# Completing a square for each off-diagonal term: the π and unpaired electrons of the radical [BH]N(C)N with its C–N2–N4–H9 dihedral at 120°

The radical CH₆BN₂ (SMILES [BH]N(C)N, with its heavy atoms numbered from the left), turned about its N2–N4 bond so that the dihedral C–N2–N4–H9 is 120° (from 78°). Bond lengths in Å: B–N2 1.36. We keep 3 electrons in 3 atom-centred combinations of ROHF/6-31G orbitals of the doublet, and freeze the other 28. They are 1 = p(B), 2 = p(N2), 3 = sp(B).

H = Σ h_pq E_pq + ½ Σ (pq|rs) (E_pq E_rs − δ_qr E_ps), where E_pq = a†_p↑ a_q↑ + a†_p↓ a_q↓. It is defined by these rounded integrals, in units of 10 millihartree, with h_pq = h_qp and (pq|rs) = (qp|rs) = (rs|pq). Any others are zero.
h11 = −90, h22 = −132, h33 = −94, h12 = −13
(11|11) = 49, (11|22) = 32, (11|33) = 43, (22|22) = 71, (22|33) = 29, (33|33) = 50
(12|12) = 1, (13|13) = 4
(22|12) = −1

Proved bounds are rounded outwards, the gaps between them come from the printed numbers, and a number after “at most” is rounded up. Means, estimates and other approximate numbers below are rounded one at a time, so a list of them can miss its exact total in the last digit, and one that shows as zero may just be small. The bounds and gains that are used to compare choices come from unrounded coefficients, so a proof with rounded ones can differ from them. Choices that are combined are tuned again together, so their gains do not simply add.

The aim is to bound the lowest energy E with two up and one down electron from below, by using the Cauchy–Schwarz inequality to trade every term that moves electrons for terms that only count them.

## A trial state

H is small enough to diagonalize numerically, so we use the ground state and its energy to choose a short trial state, allowing up to nine configurations and 30 determinants in all. For an upper bound, mix these configurations, where |02↑⟩ means a†_2↑ a†_2↓ a†_3↑ acting on the vacuum, and so on:
φ1 = |02↑⟩
φ2 = |↑↓↑⟩ − |↓↑↑⟩
φ3 = |20↑⟩
The determinant |02↑⟩ has the energy −2·132 − 94 + 71 + 2·29 = −229. By the Slater–Condon rules, the lower triangle of ⟨φi|H + 229|φj⟩ is
φ1: 0
φ2: −28, 32
φ3: 1, −26, 86
Take ψ = 50 φ1 + 26 φ2 + 6 φ3. Then ⟨ψ|H + 229|ψ⟩ = −55584 and ⟨ψ|ψ⟩ = 3888, so E ≤ −229 − 55584/3888 ≤ −243.29.

## The terms to pay for

Write a1 = a_1↑ and b1 = a_1↓, x1 = a1†a1 and y1 = b1†b1 for their occupations, x1′ = 1 − x1, and so on. Let D be the part of H that is diagonal in these occupations. Measured from −229, D has the values
|02↑⟩ 0, |↑20⟩ 9, |↑↓↑⟩ 13, |↑↑↓⟩ 16, |↓↑↑⟩ 17, |0↑2⟩ 17, |2↑0⟩ 29, |↑02⟩ 83, |20↑⟩ 86

The amplitude of a single hop can depend on the other occupations. Wherever the hop can act, we can rewrite it by using x + x′ = 1 and the fixed numbers of electrons: the x′ add up to 1 and the y add up to 1. We choose the form whose pieces will be cheapest, which usually means factors that are rarely 1 in ψ:
a2†a1: −13 − y2 becomes −13 y1 − 14 y2 − 13 y3
b2†b1: −13 − x2 becomes −14 x1′ − 13 x2′ − 14 x3′

The rest of H is then Σ t (X + X†), with these terms.

| term | X | t | 2t ⟨X⟩ in ψ |
| --- | --- | --- | --- |
| 1 | a1†b2†b1a2 | 1 | 0.35 |
| 2 | a1†b3†b1a3 | 4 | 0.00 |
| 3 | a2†b2†b1a1 | 1 | 0.15 |
| 4 | a3†b3†b1a1 | 4 | 0.00 |
| 5 | y1a2†a1 | −13 | −1.04 |
| 6 | y2a2†a1 | −14 | −9.36 |
| 7 | y3a2†a1 | −13 | 0.00 |
| 8 | x1′b2†b1 | −14 | −9.36 |
| 9 | x2′b2†b1 | −13 | −1.04 |
| 10 | x3′b2†b1 | −14 | 0.00 |

## Choosing how to factor each term

If X = ±A†B, and α and β are positive with αβ ≥ t², then
α A†A + β B†B + t (X + X†) = (αA ± tB)†(αA ± tB)/α + (β − t²/α) B†B ≥ 0.
So the term can be traded for −α A†A − β B†B, which is diagonal. In a state where these two have the means p and q, the best ratio is α/β = q/p, and the trade costs 2|t| √(pq). We want the factoring with the smallest pq, among those with at most two fermion operators in each factor. To estimate p and q, use ψ, adding 0.001 to the probability of every determinant, without normalizing again, so that none is free.

Term 1, a1†b2†b1a2:
(b2a1)†(b1a2): ⟨x1y2⟩ ≈ 0.176 and ⟨x2y1⟩ ≈ 0.176, which costs about 0.35
−(b1†a1)†(b2†a2): ⟨x1y1′⟩ ≈ 0.178 and ⟨x2y2′⟩ ≈ 0.178, which costs about 0.36
(a2†a1)†(b2†b1): ⟨x1x2′⟩ ≈ 0.186 and ⟨y1y2′⟩ ≈ 0.186, which costs about 0.37
(b1†b2)†(a1†a2): ⟨y1′y2⟩ ≈ 0.820 and ⟨x1′x2⟩ ≈ 0.820, which costs about 1.64
−(a2†b2)†(a1†b1): ⟨x2′y2⟩ ≈ 0.175 and ⟨x1′y1⟩ ≈ 0.175, which costs about 0.35
(a2†b1†)†(a1†b2†): ⟨x2′y1′⟩ ≈ 0.176 and ⟨x1′y2′⟩ ≈ 0.176, which costs about 0.35
Take −(a2†b2)†(a1†b1).

Term 5, y1a2†a1:
(b1a2)†(b1a1): ⟨x2y1⟩ ≈ 0.1759 and ⟨x1y1⟩ ≈ 0.0113, which costs about 1.16
−(a1†b1)†(a2†b1): ⟨x1′y1⟩ ≈ 0.1749 and ⟨x2′y1⟩ ≈ 0.0103, which costs about 1.10
(y1)†(a2†a1): ⟨y1⟩ ≈ 0.186 and ⟨x1x2′⟩ ≈ 0.186, which costs about 4.84
(a1†a2)†(y1): ⟨x1′x2⟩ ≈ 0.8199 and ⟨y1⟩ ≈ 0.1861, which costs about 10.16
Take −(a1†b1)†(a2†b1).

Term 6, y2a2†a1:
(b2a2)†(b2a1): ⟨x2y2⟩ ≈ 0.645 and ⟨x1y2⟩ ≈ 0.176, which costs about 9.43
−(a1†b2)†(a2†b2): ⟨x1′y2⟩ ≈ 0.644 and ⟨x2′y2⟩ ≈ 0.175, which costs about 9.40
(y2)†(a2†a1): ⟨y2⟩ ≈ 0.820 and ⟨x1x2′⟩ ≈ 0.186, which costs about 10.94
(a1†a2)†(y2): ⟨x1′x2⟩ ≈ 0.820 and ⟨y2⟩ ≈ 0.820, which costs about 22.96
Take −(a1†b2)†(a2†b2).

Term 8, x1′b2†b1:
(a1†b2)†(a1†b1): ⟨x1′y2⟩ ≈ 0.644 and ⟨x1′y1⟩ ≈ 0.175, which costs about 9.40
−(a1†b1†)†(a1†b2†): ⟨x1′y1′⟩ ≈ 0.645 and ⟨x1′y2′⟩ ≈ 0.176, which costs about 9.43
(x1′)†(b2†b1): ⟨x1′⟩ ≈ 0.820 and ⟨y1y2′⟩ ≈ 0.186, which costs about 10.94
(b1†b2)†(x1′): ⟨y1′y2⟩ ≈ 0.820 and ⟨x1′⟩ ≈ 0.820, which costs about 22.96
Take (a1†b2)†(a1†b1).

Term 10, x3′b2†b1:
(a3†b2)†(a3†b1): ⟨x3′y2⟩ ≈ 0.001 and ⟨x3′y1⟩ ≈ 0.001, which costs about 0.03
−(a3†b1†)†(a3†b2†): ⟨x3′y1′⟩ ≈ 0.002 and ⟨x3′y2′⟩ ≈ 0.002, which costs about 0.06
(x3′)†(b2†b1): ⟨x3′⟩ ≈ 0.003 and ⟨y1y2′⟩ ≈ 0.186, which costs about 0.66
(b1†b2)†(x3′): ⟨y1′y2⟩ ≈ 0.820 and ⟨x3′⟩ ≈ 0.003, which costs about 1.39
Take (a3†b2)†(a3†b1).

## Balancing the squares

Factor the other terms by the same rule. The bound will be the lowest value of what is left of D, so no determinant may be lowered too far. Each proof is tuned with a small margin for rounding and a slight preference for small α and β, which can lower its bound a little. With the ratios that suit ψ, |↑↑↓⟩ would be left at about −36.9. Shifting the ratios numerically, to make the lowest value as high as possible, gives these.

| term | t | X | α A†A | β B†B | slack in ψ |
| --- | --- | --- | --- | --- | --- |
| 1 | 1 | −(a2†b2)†(a1†b1) | 0.91 x2′y2 | 1.11 x1′y1 | 0.70 |
| 2 | 4 | −(a3†b3)†(a1†b1) | 31 x3′y3 | 0.52 x1′y1 | 0.09 |
| 3 | 1 | −(a1†b2)†(a2†b1) | 0.16 x1′y2 | 6.6 x2′y1 | 0.32 |
| 4 | 4 | −(a1†b3)†(a3†b1) | 4 x1′y3 | 4 x3′y1 | 0.00 |
| 5 | −13 | −(a1†b1)†(a2†b1) | 3.79 x1′y1 | 44.6 x2′y1 | 0.03 |
| 6 | −14 | −(a1†b2)†(a2†b2) | 8.14 x1′y2 | 24.1 x2′y2 | 0.06 |
| 7 | −13 | −(a1†b3)†(a2†b3) | 13 x1′y3 | 13 x2′y3 | 0.00 |
| 8 | −14 | (a1†b2)†(a1†b1) | 7.26 x1′y2 | 27 x1′y1 | 0.00 |
| 9 | −13 | (a2†b2)†(a2†b1) | 3.39 x2′y2 | 49.9 x2′y1 | 0.01 |
| 10 | −14 | (a3†b2)†(a3†b1) | 14 x3′y2 | 14 x3′y1 | 0.00 |

What is left of D is
|02↑⟩ −15.56, |↑20⟩ −5, |↑↓↑⟩ −15.4, |↑↑↓⟩ −15, |↓↑↑⟩ −15.42, |0↑2⟩ 0, |2↑0⟩ 11, |↑02⟩ 70, |20↑⟩ −15.1
Its lowest value gives E ≥ −229 − 15.56 = −244.56. That is at most 1.27 below the upper bound. The slacks in the table account for 1.21, and determinants that are left above the lowest for 0.06.

## Looking for better squares

No ratios can do much better with these squares, because they can't rule out a mixture of determinants with about these probabilities, in which the terms lower the energy by as much as the squares allow:
|02↑⟩ 0.614, |↑↓↑⟩ 0.205, |↑↑↓⟩ 0.0026, |↓↑↑⟩ 0.164, |20↑⟩ 0.014
These are rounded, and any under 0.000001 are left out, so they may not add up to exactly 1.

A new square can help only if it rules that mixture out.
- Another factoring can help only if its pq is smaller for the mixture.
- Putting 1 = a†a + aa† between A† and B, for any spin orbital, gives factors with one more fermion operator, which lower fewer determinants.
- A square of two products lets its term lower the energy, whatever its sign in ψ. If the term doesn't really lower the energy, add a third product that cancels the other two on ψ. Its cross terms change other terms' coefficients.

For each term, we scan all the other factorings, and all the ways to insert 1 just once in its present factoring, to find which cost least for the mixture. We also scan the terms' factors for a third product that cancels well. The candidates are the most promising few of each kind, judged by their costs and by the terms' signs in ψ.

With the best unrounded ratios, the squares so far give about −244.48. Here are the candidates that the scan picks, with costs from the unrounded probabilities, and each with the rise from that when all the ratios are balanced again (computed, not proved).
1. Factor some of term 1 as (b2a1)†(b1a2). Its cost for the mixture goes from 0.37 to 0.37. Rise: 0.00.
2. Factor some of term 3 as (b2a2)†(b1a1). Its cost for the mixture goes from 0.18 to 0.18. Rise: 0.00.
3. Square a1†b2 + a2†b2 − 0.92 a1†b1 for term 6. That term's full cost for the mixture is 9.94, and it contributes −9.36 in ψ. Rise: 0.71.
4. Square a1†b2 − a1†b1 + 0.92 a2†b2 for term 8. That term's full cost for the mixture is 8.89, and it contributes −9.36 in ψ. Rise: 0.71.
5. Square a2†b2 − a2†b1 + 0.77 a1†b1 for term 9. That term's full cost for the mixture is 1.39, and it contributes −1.04 in ψ. Rise: 0.00.
We add them in turn, largest rise first, and keep up to four that each gain more than 0.03 plus 6% of the gap to the upper bound, both alone and on top of those already kept. If together they close less than 15% of that gap, we keep none.
Take candidate 4, for a bound of about −243.77.

What can't be ruled out now is a mixture of determinants with about these probabilities, in which the terms lower the energy by as much as the squares allow:
|02↑⟩ 0.636, |↑↓↑⟩ 0.195, |↑↑↓⟩ 0.0026, |↓↑↑⟩ 0.153, |20↑⟩ 0.013
These are rounded, and any under 0.000001 are left out, so they may not add up to exactly 1.

With the best unrounded ratios, the squares so far give about −243.77. Here are the candidates that the scan picks, with costs from the unrounded probabilities, and each with the rise from that when all the ratios are balanced again (computed, not proved).
1. Factor some of term 1 as (b2a1)†(b1a2). Its cost for the mixture goes from 0.35 to 0.35. Rise: 0.00.
2. Factor some of term 3 as (b2a2)†(b1a1). Its cost for the mixture goes from 0.18 to 0.18. Rise: 0.00.
3. Square a1†b1 + a2†b1 − 0.4 a1†b2 for term 5. That term's full cost for the mixture is 1.17, and it contributes −1.04 in ψ. Rise: 0.34.
4. Square a1†b2 + a2†b2 − 0.92 a1†b1 for term 6. That term's full cost for the mixture is 9.87, and it contributes −9.36 in ψ. Rise: 0.00.
5. Square a2†b2 − a2†b1 + 0.77 a1†b1 for term 9. That term's full cost for the mixture is 1.33, and it contributes −1.04 in ψ. Rise: 0.00.
Take candidate 3, for a bound of about −243.43.

We allow only two rounds, so we stop here.

## The improved proof

With |A|² = A†A, subtract
9.9|a1†b2 − a1†b1 + 0.92 a2†b2|², which takes 9.9 x1′y2 + 9.9 x1′y1 + 8.37936 x2′y2 from D
2.5|a1†b1 + a2†b1 − 0.4 a1†b2|², which takes 2.5 x1′y1 + 2.5 x2′y1 + 0.4 x1′y2 from D
That leaves t = −8.108 for term 1, t = 0 for term 3, t = −10.5 for term 5, t = −4.892 for term 6 and t = −3.1 for term 8.

| term | t | X | α A†A | β B†B | slack in ψ |
| --- | --- | --- | --- | --- | --- |
| 1 | −8.108 | −(a2†b2)†(a1†b1) | 7.11 x2′y2 | 9.25 x1′y1 | 0.03 |
| 2 | 4 | −(a3†b3)†(a1†b1) | 30 x3′y3 | 0.54 x1′y1 | 0.09 |
| 4 | 4 | −(a1†b3)†(a3†b1) | 4 x1′y3 | 4 x3′y1 | 0.00 |
| 5 | −10.5 | −(a1†b1)†(a2†b1) | 2.73 x1′y1 | 40.4 x2′y1 | 0.01 |
| 6 | −4.892 | −(a1†b2)†(a2†b2) | 2.67 x1′y2 | 8.97 x2′y2 | 0.01 |
| 7 | −13 | −(a1†b3)†(a2†b3) | 13 x1′y3 | 13 x2′y3 | 0.00 |
| 8 | −3.1 | (a1†b2)†(a1†b1) | 1.49 x1′y2 | 6.49 x1′y1 | 0.01 |
| 9 | −13 | (a2†b2)†(a2†b1) | 2.96 x2′y2 | 57.2 x2′y1 | 0.00 |
| 10 | −14 | (a3†b2)†(a3†b1) | 14 x3′y2 | 14 x3′y1 | 0.00 |

What is left of D is
|02↑⟩ −14.46, |↑20⟩ −5, |↑↓↑⟩ −14.41936, |↑↑↓⟩ −14, |↓↑↑⟩ −14.41, |0↑2⟩ 0, |2↑0⟩ 11, |↑02⟩ 70, |20↑⟩ −14.1
Its lowest value gives E ≥ −229 − 14.46 = −243.46. That is at most 0.17 below the upper bound. The slacks in the table account for 0.15, the squares of three products for 0.00, and determinants that are left above the lowest for 0.02.

## Result

So −243.46 ≤ E ≤ −243.29 is proved for this Hamiltonian. The window is 0.17 wide (about 1.7 millihartree), against the 14.29 by which the upper bound lies below the lowest determinant. Diagonalizing in floating point gives E ≈ −243.43, which isn't part of the proof.

# The same method for the valence electrons of AlH²⁺ at 5.45 Å

AlH²⁺, with its nuclei 5.45 Å apart along z. We keep 2 electrons in 5 localized RHF/cc-pVTZ orbitals, and freeze the other 10. Filled in the mean field: 1 = s(Al). Empty: 2 = s(H), 3 = pz(Al), 4 = px(Al), 5 = py(Al).

H = Σ h_pq E_pq + ½ Σ (pq|rs) (E_pq E_rs − δ_qr E_ps), where E_pq = a†_p↑ a_q↑ + a†_p↓ a_q↓. It is defined by these rounded integrals, in units of 10 millihartree, with h_pq = h_qp and (pq|rs) = (qp|rs) = (rs|pq). Any others are zero.
h11 = −113, h22 = −78, h33 = −87, h44 = −86, h55 = −86
(11|11) = 37, (11|22) = 10, (11|33) = 32, (11|44) = 32, (11|55) = 32, (22|22) = 68, (22|33) = 10, (22|44) = 10, (22|55) = 10, (33|33) = 31, (33|44) = 28, (33|55) = 28, (44|44) = 31, (44|55) = 28, (55|55) = 31
(13|13) = 7, (14|14) = 7, (15|15) = 7, (34|34) = 2, (35|35) = 2, (45|45) = 2
(22|12) = 1, (22|13) = 1, (33|13) = −1

The aim is to bound the lowest energy E with one up and one down electron from below, by using the Cauchy–Schwarz inequality to trade every term that moves electrons for terms that only count them.

## A trial state

H is small enough to diagonalize numerically, so we use the ground state and its energy to choose a short trial state, allowing up to nine configurations and 30 determinants in all. For an upper bound, mix these configurations, where |20000⟩ means a†_1↑ a†_1↓ acting on the vacuum, and so on:
φ1 = |20000⟩
φ2 = |00020⟩ + |00002⟩
φ3 = |00200⟩
The determinant |20000⟩ has the energy −2·113 + 37 = −189. By the Slater–Condon rules, the lower triangle of ⟨φi|H + 189|φj⟩ is
φ1: 0
φ2: 14, 100
φ3: 7, 4, 46
Take ψ = 50 φ1 − 6 φ2 − 7 φ3. Then ⟨ψ|H + 189|ψ⟩ = −7110 and ⟨ψ|ψ⟩ = 2621, so E ≤ −189 − 7110/2621 ≤ −191.71.

## The terms to pay for

The ground state can be taken even or odd under reversing all spins. Then a term and its mirror image have the same mean, so we add their coefficients, and we average over each determinant and its mirror image. Measured from −189, D has the values
|20000⟩ 0, |↑↓000⟩ 8, |↑0↓00⟩ 21, |↑00↓0⟩ 22, |↑000↓⟩ 22, |0↑↓00⟩ 34, |0↑0↓0⟩ 35, |0↑00↓⟩ 35, |00↑↓0⟩ 44, |00↑0↓⟩ 44, |000↑↓⟩ 45, |00200⟩ 46, |00020⟩ 48, |00002⟩ 48, |02000⟩ 101

The amplitude of a single hop can depend on the other occupations. Wherever the hop can act, we can rewrite it by using x + x′ = 1 and the fixed numbers of electrons: the x add up to 1 and the y add up to 1. We choose the form whose pieces will be cheapest, which usually means factors that are rarely 1 in ψ:
a3†a1: 2 x2 + 2 y2 − 2 y3 becomes 2 y2 − 2 y3

The rest of H is then Σ t (X + X†), with these terms.

| term | X | t | 2t ⟨X⟩ in ψ |
| --- | --- | --- | --- |
| 1 | a1†b3†b1a3 | 7 | 0.00 |
| 2 | a1†b4†b1a4 | 7 | 0.00 |
| 3 | a1†b5†b1a5 | 7 | 0.00 |
| 4 | a3†b3†b1a1 | 7 | −1.87 |
| 5 | a3†b4†b3a4 | 2 | 0.00 |
| 6 | a3†b5†b3a5 | 2 | 0.00 |
| 7 | a4†b4†b1a1 | 7 | −1.60 |
| 8 | a4†b4†b3a3 | 2 | 0.06 |
| 9 | a4†b5†b4a5 | 2 | 0.00 |
| 10 | a5†b5†b1a1 | 7 | −1.60 |
| 11 | a5†b5†b3a3 | 2 | 0.06 |
| 12 | a5†b5†b4a4 | 2 | 0.05 |
| 13 | y2a2†a1 | 2 | 0.00 |
| 14 | y2a3†a1 | 2 | 0.00 |
| 15 | y3a3†a1 | −2 | 0.00 |

## Choosing how to factor each term

Term 4, a3†b3†b1a1:
(b3a3)†(b1a1): ⟨x3y3⟩ ≈ 0.0197 and ⟨x1y1⟩ ≈ 0.9548, which costs about 1.92
−(b1†a3)†(b3†a1): ⟨x3y1′⟩ ≈ 0.0227 and ⟨x1y3′⟩ ≈ 0.9578, which costs about 2.06
(a1†a3)†(b3†b1): ⟨x1′x3⟩ ≈ 0.0237 and ⟨y1y3′⟩ ≈ 0.9588, which costs about 2.11
(b1†b3)†(a3†a1): ⟨y1′y3⟩ ≈ 0.0237 and ⟨x1x3′⟩ ≈ 0.9588, which costs about 2.11
−(a1†b3)†(a3†b1): ⟨x1′y3⟩ ≈ 0.0227 and ⟨x3′y1⟩ ≈ 0.9578, which costs about 2.06
(a1†b1†)†(a3†b3†): ⟨x1′y1′⟩ ≈ 0.0622 and ⟨x3′y3′⟩ ≈ 0.9973, which costs about 3.49
Take (b3a3)†(b1a1).

Term 7, a4†b4†b1a1:
(b4a4)†(b1a1): ⟨x4y4⟩ ≈ 0.0147 and ⟨x1y1⟩ ≈ 0.9548, which costs about 1.66
−(b1†a4)†(b4†a1): ⟨x4y1′⟩ ≈ 0.0177 and ⟨x1y4′⟩ ≈ 0.9578, which costs about 1.82
(a1†a4)†(b4†b1): ⟨x1′x4⟩ ≈ 0.01874 and ⟨y1y4′⟩ ≈ 0.95883, which costs about 1.88
(b1†b4)†(a4†a1): ⟨y1′y4⟩ ≈ 0.01874 and ⟨x1x4′⟩ ≈ 0.95883, which costs about 1.88
−(a1†b4)†(a4†b1): ⟨x1′y4⟩ ≈ 0.0177 and ⟨x4′y1⟩ ≈ 0.9578, which costs about 1.82
(a1†b1†)†(a4†b4†): ⟨x1′y1′⟩ ≈ 0.062 and ⟨x4′y4′⟩ ≈ 1.002, which costs about 3.49
Take (b4a4)†(b1a1).

Term 8, a4†b4†b3a3:
(b4a4)†(b3a3): ⟨x4y4⟩ ≈ 0.015 and ⟨x3y3⟩ ≈ 0.020, which costs about 0.07
−(b3†a4)†(b4†a3): ⟨x4y3′⟩ ≈ 0.018 and ⟨x3y4′⟩ ≈ 0.023, which costs about 0.08
(a3†a4)†(b4†b3): ⟨x3′x4⟩ ≈ 0.0187 and ⟨y3y4′⟩ ≈ 0.0237, which costs about 0.08
(b3†b4)†(a4†a3): ⟨y3′y4⟩ ≈ 0.0187 and ⟨x3x4′⟩ ≈ 0.0237, which costs about 0.08
−(a3†b4)†(a4†b3): ⟨x3′y4⟩ ≈ 0.018 and ⟨x4′y3⟩ ≈ 0.023, which costs about 0.08
(a3†b3†)†(a4†b4†): ⟨x3′y3′⟩ ≈ 0.997 and ⟨x4′y4′⟩ ≈ 1.002, which costs about 4.00
Take (b4a4)†(b3a3).

Term 15, y3a3†a1:
(b3a3)†(b3a1): ⟨x3y3⟩ ≈ 0.020 and ⟨x1y3⟩ ≈ 0.001, which costs about 0.02
−(a1†b3)†(a3†b3): ⟨x1′y3⟩ ≈ 0.023 and ⟨x3′y3⟩ ≈ 0.004, which costs about 0.04
(y3)†(a3†a1): ⟨y3⟩ ≈ 0.0237 and ⟨x1x3′⟩ ≈ 0.9588, which costs about 0.60
(a1†a3)†(y3): ⟨x1′x3⟩ ≈ 0.0237 and ⟨y3⟩ ≈ 0.0237, which costs about 0.09
Take (b3a3)†(b3a1).

## Balancing the squares

Factor the other terms by the same rule. With the ratios that suit ψ, |00020⟩ would be left at about −12.7. Shifting the ratios numerically, to make the lowest value as high as possible, gives these.

| term | t | X | α A†A | β B†B | slack in ψ |
| --- | --- | --- | --- | --- | --- |
| 1 | 7 | (b3a1)†(b1a3) | 7 x1y3 | 7 x3y1 | 0.00 |
| 2 | 7 | (b4a1)†(b1a4) | 7 x1y4 | 7 x4y1 | 0.00 |
| 3 | 7 | (b5a1)†(b1a5) | 7 x1y5 | 7 x5y1 | 0.00 |
| 4 | 7 | (b3a3)†(b1a1) | 45 x3y3 | 1.09 x1y1 | 0.01 |
| 5 | 2 | (b4a3)†(b3a4) | 2 x3y4 | 2 x4y3 | 0.00 |
| 6 | 2 | (b5a3)†(b3a5) | 2 x3y5 | 2 x5y3 | 0.00 |
| 7 | 7 | (b4a4)†(b1a1) | 46.9 x4y4 | 1.05 x1y1 | 0.04 |
| 8 | 2 | (b4a4)†(b3a3) | 2.08 x4y4 | 1.93 x3y3 | 0.13 |
| 9 | 2 | (b5a4)†(b4a5) | 2 x4y5 | 2 x5y4 | 0.00 |
| 10 | 7 | (b5a5)†(b1a1) | 46.9 x5y5 | 1.05 x1y1 | 0.04 |
| 11 | 2 | (b5a5)†(b3a3) | 2.08 x5y5 | 1.93 x3y3 | 0.13 |
| 12 | 2 | (b5a5)†(b4a4) | 2 x5y5 | 2 x4y4 | 0.11 |
| 13 | 2 | (b2a2)†(b2a1) | 2 x2y2 | 2 x1y2 | 0.00 |
| 14 | 2 | (b2a3)†(b2a1) | 2 x3y2 | 2 x1y2 | 0.00 |
| 15 | −2 | (b3a3)†(b3a1) | 0.14 x3y3 | 30 x1y3 | 0.00 |

What is left of D is
|20000⟩ −3.19, |↑↓000⟩ 6, |↑0↓00⟩ −1, |↑00↓0⟩ 15, |↑000↓⟩ 15, |0↑↓00⟩ 33, |0↑0↓0⟩ 35, |0↑00↓⟩ 35, |00↑↓0⟩ 42, |00↑0↓⟩ 42, |000↑↓⟩ 43, |00200⟩ −3, |00020⟩ −2.98, |00002⟩ −2.98, |02000⟩ 99
Its lowest value gives E ≥ −189 − 3.19 = −192.19. That is at most 0.48 below the upper bound. The slacks in the table account for 0.46, and determinants that are left above the lowest for 0.01. Rounding accounts for the remaining 0.01.

## Looking for better squares

No ratios can do much better with these squares, because they can't rule out a mixture of determinants with about these probabilities, each including its mirror image, in which the terms lower the energy by as much as the squares allow:
|20000⟩ 0.936, |↑0↓00⟩ 0.00015, |00200⟩ 0.022, |00020⟩ 0.021, |00002⟩ 0.021
These are rounded, and any under 0.000001 are left out, so they may not add up to exactly 1.

With the best unrounded ratios, the squares so far give about −192.17. Here are the candidates that the scan picks, with costs from the unrounded probabilities, and each with the rise from that when all the ratios are balanced again (computed, not proved).
1. Factor some of term 1 as −(b1†a1)†(b3†a3). Its cost for the mixture goes from 0.00 to 0.00. Rise: 0.00.
2. Factor some of term 2 as −(b1†a1)†(b4†a4). Its cost for the mixture goes from 0.00 to 0.00. Rise: 0.00.
3. Square b4a4 + b3a3 + 0.26 b1a1 for term 8. That term's full cost for the mixture is 0.09, and it contributes 0.06 in ψ. Rise: 0.16.
4. Square b5a5 + b3a3 + 0.26 b1a1 for term 11. That term's full cost for the mixture is 0.09, and it contributes 0.06 in ψ. Rise: 0.16.
5. Square b5a5 + b4a4 + 0.24 b1a1 for term 12. That term's full cost for the mixture is 0.08, and it contributes 0.05 in ψ. Rise: 0.16.
Take candidates 3, 4 and 5, for a bound of about −191.72.

We scan again, and try two candidates, but none raises the bound by as much as 0.01 (computed, not proved).

## The improved proof

With |A|² = A†A, subtract
13.5|b4a4 + b3a3 + 0.26 b1a1|², which takes 13.5 x4y4 + 13.5 x3y3 + 0.9126 x1y1 from D
13.5|b5a5 + b3a3 + 0.26 b1a1|², which takes 13.5 x5y5 + 13.5 x3y3 + 0.9126 x1y1 from D
2|b5a5 + b4a4 + 0.24 b1a1|², which takes 2 x5y5 + 2 x4y4 + 0.1152 x1y1 from D
That leaves t = −0.02 for term 4, t = 3.01 for term 7, t = −11.5 for term 8, t = 3.01 for term 10, t = −11.5 for term 11 and t = 0 for term 12.

| term | t | X | α A†A | β B†B | slack in ψ |
| --- | --- | --- | --- | --- | --- |
| 1 | 7 | (b3a1)†(b1a3) | 7 x1y3 | 7 x3y1 | 0.00 |
| 2 | 7 | (b4a1)†(b1a4) | 7 x1y4 | 7 x4y1 | 0.00 |
| 3 | 7 | (b5a1)†(b1a5) | 7 x1y5 | 7 x5y1 | 0.00 |
| 4 | −0.02 | (b3a3)†(b1a1) | 0.13 x3y3 | 0.01 x1y1 | 0.02 |
| 5 | 2 | (b4a3)†(b3a4) | 2 x3y4 | 2 x4y3 | 0.00 |
| 6 | 2 | (b5a3)†(b3a5) | 2 x3y5 | 2 x5y3 | 0.00 |
| 7 | 3.01 | (b4a4)†(b1a1) | 22 x4y4 | 0.42 x1y1 | 0.01 |
| 8 | −11.5 | (b4a4)†(b3a3) | 12.4 x4y4 | 10.67 x3y3 | 0.00 |
| 9 | 2 | (b5a4)†(b4a5) | 2 x4y5 | 2 x5y4 | 0.00 |
| 10 | 3.01 | (b5a5)†(b1a1) | 22 x5y5 | 0.42 x1y1 | 0.01 |
| 11 | −11.5 | (b5a5)†(b3a3) | 12.4 x5y5 | 10.67 x3y3 | 0.00 |
| 13 | 2 | (b2a2)†(b2a1) | 2 x2y2 | 2 x1y2 | 0.00 |
| 14 | 2 | (b2a3)†(b2a1) | 2 x3y2 | 2 x1y2 | 0.00 |
| 15 | −2 | (b3a3)†(b3a1) | 0.15 x3y3 | 27 x1y3 | 0.00 |

What is left of D is
|20000⟩ −2.7904, |↑↓000⟩ 6, |↑0↓00⟩ 0.5, |↑00↓0⟩ 15, |↑000↓⟩ 15, |0↑↓00⟩ 33, |0↑0↓0⟩ 35, |0↑00↓⟩ 35, |00↑↓0⟩ 42, |00↑0↓⟩ 42, |000↑↓⟩ 43, |00200⟩ −2.62, |00020⟩ −1.9, |00002⟩ −1.9, |02000⟩ 99
Its lowest value gives E ≥ −189 − 2.7904 = −191.7904. That is at most 0.09 below the upper bound. The slacks in the table account for 0.04, the squares of three products for 0.00, and determinants that are left above the lowest for 0.03. Rounding accounts for the remaining 0.02.

## Result

So, rounding outwards, −191.80 ≤ E ≤ −191.71 is proved for this Hamiltonian. The window is 0.09 wide (about 0.90 millihartree), against the 2.71 by which the upper bound lies below the lowest determinant. Diagonalizing in floating point gives E ≈ −191.72, which isn't part of the proof.

# The same method for three empty orbitals and one lone pair of BeF⁻ at 2.00 Å

BeF⁻, with its nuclei 2.00 Å apart along z. We keep 2 electrons in 4 localized RHF/cc-pVDZ orbitals, and freeze the other 12. Filled in the mean field: 1 = s(Be). Empty: 2 = px(Be), 3 = py(Be), 4 = sp(Be). Only the repulsion integrals that round to at least 20 millihartree in size are kept, and the mean field of the others is included in h.

H = Σ h_pq E_pq + ½ Σ (pq|rs) (E_pq E_rs − δ_qr E_ps), where E_pq = a†_p↑ a_q↑ + a†_p↓ a_q↓. It is defined by these rounded integrals, in units of 5 millihartree, with h_pq = h_qp and (pq|rs) = (qp|rs) = (rs|pq). Any others are zero.
h11 = −80, h22 = −50, h33 = −50, h44 = −18, h14 = 5
(11|11) = 67, (11|22) = 65, (11|33) = 65, (11|44) = 59, (22|22) = 73, (22|33) = 65, (22|44) = 65, (33|33) = 73, (33|44) = 65, (44|44) = 76
(12|12) = 13, (13|13) = 13, (14|14) = 8, (23|23) = 4, (24|24) = 5, (34|34) = 5
(11|14) = −5, (44|14) = 5

The aim is to bound the lowest energy E with one up and one down electron from below, by using the Cauchy–Schwarz inequality to trade every term that moves electrons for terms that only count them.

## A trial state

H is small enough to diagonalize numerically, so we use the ground state and its energy to choose a short trial state, allowing up to nine configurations and 30 determinants in all. For an upper bound, mix these configurations, where |2000⟩ means a†_1↑ a†_1↓ acting on the vacuum, and so on:
φ1 = |2000⟩
φ2 = |0200⟩ + |0020⟩
φ3 = |0002⟩
The determinant |2000⟩ has the energy −2·80 + 67 = −93. By the Slater–Condon rules, the lower triangle of ⟨φi|H + 93|φj⟩ is
φ1: 0
φ2: 26, 140
φ3: 8, 10, 133
Take ψ = 50 φ1 − 9 φ2 − 2 φ3. Then ⟨ψ|H + 93|ψ⟩ = −12768 and ⟨ψ|ψ⟩ = 2666, so E ≤ −93 − 12768/2666 ≤ −97.78.

## The terms to pay for

The ground state can be taken even or odd under reversing all spins. Then a term and its mirror image have the same mean, so we add their coefficients, and we average over each determinant and its mirror image. Measured from −93, D has the values
|2000⟩ 0, |↑↓00⟩ 28, |↑0↓0⟩ 28, |↑00↓⟩ 54, |0↑↓0⟩ 58, |0200⟩ 66, |0020⟩ 66, |0↑0↓⟩ 90, |00↑↓⟩ 90, |0002⟩ 133

The amplitude of a single hop can depend on the other occupations. Wherever the hop can act, we can rewrite it by using x + x′ = 1 and the fixed numbers of electrons: the x add up to 1 and the y add up to 1. We choose the form whose pieces will be cheapest, which usually means factors that are rarely 1 in ψ:
a4†a1: 10 − 10 y1 + 10 y4 becomes 10 y2 + 10 y3 + 20 y4

The rest of H is then Σ t (X + X†), with these terms.

| term | X | t | 2t ⟨X⟩ in ψ |
| --- | --- | --- | --- |
| 1 | a1†b2†b1a2 | 13 | 0.00 |
| 2 | a1†b3†b1a3 | 13 | 0.00 |
| 3 | a1†b4†b1a4 | 8 | 0.00 |
| 4 | a2†b2†b1a1 | 13 | −4.39 |
| 5 | a2†b3†b2a3 | 4 | 0.00 |
| 6 | a2†b4†b2a4 | 5 | 0.00 |
| 7 | a3†b3†b1a1 | 13 | −4.39 |
| 8 | a3†b3†b2a2 | 4 | 0.24 |
| 9 | a3†b4†b3a4 | 5 | 0.00 |
| 10 | a4†b4†b1a1 | 8 | −0.60 |
| 11 | a4†b4†b2a2 | 5 | 0.07 |
| 12 | a4†b4†b3a3 | 5 | 0.07 |
| 13 | y2a4†a1 | 10 | 0.00 |
| 14 | y3a4†a1 | 10 | 0.00 |
| 15 | y4a4†a1 | 20 | 0.00 |

## Choosing how to factor each term

Term 4, a2†b2†b1a1:
(b2a2)†(b1a1): ⟨x2y2⟩ ≈ 0.0314 and ⟨x1y1⟩ ≈ 0.9387, which costs about 4.46
−(b1†a2)†(b2†a1): ⟨x2y1′⟩ ≈ 0.0334 and ⟨x1y2′⟩ ≈ 0.9407, which costs about 4.61
(a1†a2)†(b2†b1): ⟨x1′x2⟩ ≈ 0.0344 and ⟨y1y2′⟩ ≈ 0.9417, which costs about 4.68
(b1†b2)†(a2†a1): ⟨y1′y2⟩ ≈ 0.0344 and ⟨x1x2′⟩ ≈ 0.9417, which costs about 4.68
−(a1†b2)†(a2†b1): ⟨x1′y2⟩ ≈ 0.0334 and ⟨x2′y1⟩ ≈ 0.9407, which costs about 4.61
(a1†b1†)†(a2†b2†): ⟨x1′y1′⟩ ≈ 0.0713 and ⟨x2′y2′⟩ ≈ 0.9786, which costs about 6.87
Take (b2a2)†(b1a1).

Term 7, a3†b3†b1a1:
(b3a3)†(b1a1): ⟨x3y3⟩ ≈ 0.0314 and ⟨x1y1⟩ ≈ 0.9387, which costs about 4.46
−(b1†a3)†(b3†a1): ⟨x3y1′⟩ ≈ 0.0334 and ⟨x1y3′⟩ ≈ 0.9407, which costs about 4.61
(a1†a3)†(b3†b1): ⟨x1′x3⟩ ≈ 0.0344 and ⟨y1y3′⟩ ≈ 0.9417, which costs about 4.68
(b1†b3)†(a3†a1): ⟨y1′y3⟩ ≈ 0.0344 and ⟨x1x3′⟩ ≈ 0.9417, which costs about 4.68
−(a1†b3)†(a3†b1): ⟨x1′y3⟩ ≈ 0.0334 and ⟨x3′y1⟩ ≈ 0.9407, which costs about 4.61
(a1†b1†)†(a3†b3†): ⟨x1′y1′⟩ ≈ 0.0713 and ⟨x3′y3′⟩ ≈ 0.9786, which costs about 6.87
Take (b3a3)†(b1a1).

Term 8, a3†b3†b2a2:
(b3a3)†(b2a2): ⟨x3y3⟩ ≈ 0.031 and ⟨x2y2⟩ ≈ 0.031, which costs about 0.25
−(b2†a3)†(b3†a2): ⟨x3y2′⟩ ≈ 0.0334 and ⟨x2y3′⟩ ≈ 0.0334, which costs about 0.27
(a2†a3)†(b3†b2): ⟨x2′x3⟩ ≈ 0.0344 and ⟨y2y3′⟩ ≈ 0.0344, which costs about 0.28
(b2†b3)†(a3†a2): ⟨y2′y3⟩ ≈ 0.0344 and ⟨x2x3′⟩ ≈ 0.0344, which costs about 0.28
−(a2†b3)†(a3†b2): ⟨x2′y3⟩ ≈ 0.0334 and ⟨x3′y2⟩ ≈ 0.0334, which costs about 0.27
(a2†b2†)†(a3†b3†): ⟨x2′y2′⟩ ≈ 0.979 and ⟨x3′y3′⟩ ≈ 0.979, which costs about 7.83
Take (b3a3)†(b2a2).

Term 13, y2a4†a1:
(b2a4)†(b2a1): ⟨x4y2⟩ ≈ 0.001 and ⟨x1y2⟩ ≈ 0.001, which costs about 0.02
−(a1†b2)†(a4†b2): ⟨x1′y2⟩ ≈ 0.0334 and ⟨x4′y2⟩ ≈ 0.0334, which costs about 0.67
(y2)†(a4†a1): ⟨y2⟩ ≈ 0.0344 and ⟨x1x4′⟩ ≈ 0.9417, which costs about 3.60
(a1†a4)†(y2): ⟨x1′x4⟩ ≈ 0.0055 and ⟨y2⟩ ≈ 0.0344, which costs about 0.28
Take (b2a4)†(b2a1).

Term 15, y4a4†a1:
(b4a4)†(b4a1): ⟨x4y4⟩ ≈ 0.0025 and ⟨x1y4⟩ ≈ 0.0010, which costs about 0.06
−(a1†b4)†(a4†b4): ⟨x1′y4⟩ ≈ 0.005 and ⟨x4′y4⟩ ≈ 0.003, which costs about 0.15
(y4)†(a4†a1): ⟨y4⟩ ≈ 0.0055 and ⟨x1x4′⟩ ≈ 0.9417, which costs about 2.88
(a1†a4)†(y4): ⟨x1′x4⟩ ≈ 0.0055 and ⟨y4⟩ ≈ 0.0055, which costs about 0.22
Take (b4a4)†(b4a1).

## Balancing the squares

Factor the other terms by the same rule. With the ratios that suit ψ, |0002⟩ would be left at about −70.1. Shifting the ratios numerically, to make the lowest value as high as possible, gives these.

| term | t | X | α A†A | β B†B | slack in ψ |
| --- | --- | --- | --- | --- | --- |
| 1 | 13 | (b2a1)†(b1a2) | 13 x1y2 | 13 x2y1 | 0.00 |
| 2 | 13 | (b3a1)†(b1a3) | 13 x1y3 | 13 x3y1 | 0.00 |
| 3 | 8 | (b4a1)†(b1a4) | 8 x1y4 | 8 x4y1 | 0.00 |
| 4 | 13 | (b2a2)†(b1a1) | 65.6 x2y2 | 2.58 x1y1 | 0.02 |
| 5 | 4 | (b3a2)†(b2a3) | 4 x2y3 | 4 x3y2 | 0.00 |
| 6 | 5 | (b4a2)†(b2a4) | 5 x2y4 | 5 x4y2 | 0.00 |
| 7 | 13 | (b3a3)†(b1a1) | 65.6 x3y3 | 2.58 x1y1 | 0.02 |
| 8 | 4 | (b3a3)†(b2a2) | 4 x3y3 | 4 x2y2 | 0.49 |
| 9 | 5 | (b4a3)†(b3a4) | 5 x3y4 | 5 x4y3 | 0.00 |
| 10 | 8 | (b4a4)†(b1a1) | 107 x4y4 | 0.6 x1y1 | 0.12 |
| 11 | 5 | (b4a4)†(b2a2) | 13.3 x4y4 | 1.88 x2y2 | 0.14 |
| 12 | 5 | (b4a4)†(b3a3) | 13.3 x4y4 | 1.88 x3y3 | 0.14 |
| 13 | 10 | (b2a4)†(b2a1) | 10 x4y2 | 10 x1y2 | 0.00 |
| 14 | 10 | (b3a4)†(b3a1) | 10 x4y3 | 10 x1y3 | 0.00 |
| 15 | 20 | (b4a4)†(b4a1) | 3.89 x4y4 | 103 x1y4 | 0.01 |

What is left of D is
|2000⟩ −5.76, |↑↓00⟩ 10, |↑0↓0⟩ 10, |↑00↓⟩ −5.5, |0↑↓0⟩ 54, |0200⟩ −5.48, |0020⟩ −5.48, |0↑0↓⟩ 80, |00↑↓⟩ 80, |0002⟩ −4.49
Its lowest value gives E ≥ −93 − 5.76 = −98.76. That is at most 0.98 below the upper bound. The slacks in the table account for 0.94, and determinants that are left above the lowest for 0.02. Rounding accounts for the remaining 0.02.

## Looking for better squares

No ratios can do much better with these squares, because they can't rule out a mixture of determinants with about these probabilities, each including its mirror image, in which the terms lower the energy by as much as the squares allow:
|2000⟩ 0.923, |↑00↓⟩ 0.00038, |0200⟩ 0.036, |0020⟩ 0.036, |0002⟩ 0.0050
These are rounded, and any under 0.000001 are left out, so they may not add up to exactly 1.

With the best unrounded ratios, the squares so far give about −98.72. Here are the candidates that the scan picks, with costs from the unrounded probabilities, and each with the rise from that when all the ratios are balanced again (computed, not proved).
1. Factor some of term 1 as −(b1†a1)†(b2†a2). Its cost for the mixture goes from 0.00 to 0.00. Rise: 0.00.
2. Factor some of term 2 as −(b1†a1)†(b3†a3). Its cost for the mixture goes from 0.00 to 0.00. Rise: 0.00.
3. Square b3a3 + b2a2 + 0.36 b1a1 for term 8. That term's full cost for the mixture is 0.29, and it contributes 0.24 in ψ. Rise: 0.52.
4. Square b4a4 + b2a2 + 0.22 b1a1 for term 11. That term's full cost for the mixture is 0.13, and it contributes 0.07 in ψ. Rise: 0.23.
5. Square b4a4 + b3a3 + 0.22 b1a1 for term 12. That term's full cost for the mixture is 0.13, and it contributes 0.07 in ψ. Rise: 0.23.
Take candidates 3, 4 and 5, for a bound of about −97.81.

We scan again, and try two candidates, but none raises the bound by as much as 0.01 (computed, not proved).

## The improved proof

With |A|² = A†A, subtract
4|b3a3 + b2a2 + 0.36 b1a1|², which takes 4 x3y3 + 4 x2y2 + 0.5184 x1y1 from D
18.2|b4a4 + b2a2 + 0.22 b1a1|², which takes 18.2 x4y4 + 18.2 x2y2 + 0.88088 x1y1 from D
18.2|b4a4 + b3a3 + 0.22 b1a1|², which takes 18.2 x4y4 + 18.2 x3y3 + 0.88088 x1y1 from D
That leaves t = 7.556 for term 4, t = 7.556 for term 7, t = 0 for term 8, t = −0.008 for term 10, t = −13.2 for term 11 and t = −13.2 for term 12.

| term | t | X | α A†A | β B†B | slack in ψ |
| --- | --- | --- | --- | --- | --- |
| 1 | 13 | (b2a1)†(b1a2) | 13 x1y2 | 13 x2y1 | 0.00 |
| 2 | 13 | (b3a1)†(b1a3) | 13 x1y3 | 13 x3y1 | 0.00 |
| 3 | 8 | (b4a1)†(b1a4) | 8 x1y4 | 8 x4y1 | 0.00 |
| 4 | 7.556 | (b2a2)†(b1a1) | 44 x2y2 | 1.3 x1y1 | 0.01 |
| 5 | 4 | (b3a2)†(b2a3) | 4 x2y3 | 4 x3y2 | 0.00 |
| 6 | 5 | (b4a2)†(b2a4) | 5 x2y4 | 5 x4y2 | 0.00 |
| 7 | 7.556 | (b3a3)†(b1a1) | 44 x3y3 | 1.3 x1y1 | 0.01 |
| 9 | 5 | (b4a3)†(b3a4) | 5 x3y4 | 5 x4y3 | 0.00 |
| 10 | −0.008 | (b4a4)†(b1a1) | 0.17 x4y4 | 0.01 x1y1 | 0.01 |
| 11 | −13.2 | (b4a4)†(b2a2) | 48.2 x4y4 | 3.62 x2y2 | 0.00 |
| 12 | −13.2 | (b4a4)†(b3a3) | 48.2 x4y4 | 3.62 x3y3 | 0.00 |
| 13 | 10 | (b2a4)†(b2a1) | 10 x4y2 | 10 x1y2 | 0.00 |
| 14 | 10 | (b3a4)†(b3a1) | 10 x4y3 | 10 x1y3 | 0.00 |
| 15 | 20 | (b4a4)†(b4a1) | 4.46 x4y4 | 89.7 x1y4 | 0.01 |

What is left of D is
|2000⟩ −4.89016, |↑↓00⟩ 10, |↑0↓0⟩ 10, |↑00↓⟩ 1.15, |0↑↓0⟩ 54, |0200⟩ −3.82, |0020⟩ −3.82, |0↑0↓⟩ 80, |00↑↓⟩ 80, |0002⟩ −4.43
Its lowest value gives E ≥ −93 − 4.89016 = −97.89016. That is at most 0.12 below the upper bound. The slacks in the table account for 0.04, the squares of three products for 0.00, and determinants that are left above the lowest for 0.07. Rounding accounts for the remaining 0.01.

## Result

So, rounding outwards, −97.90 ≤ E ≤ −97.78 is proved for this Hamiltonian. The window is 0.12 wide (about 0.60 millihartree), against the 4.78 by which the upper bound lies below the lowest determinant. Diagonalizing in floating point gives E ≈ −97.81, which isn't part of the proof.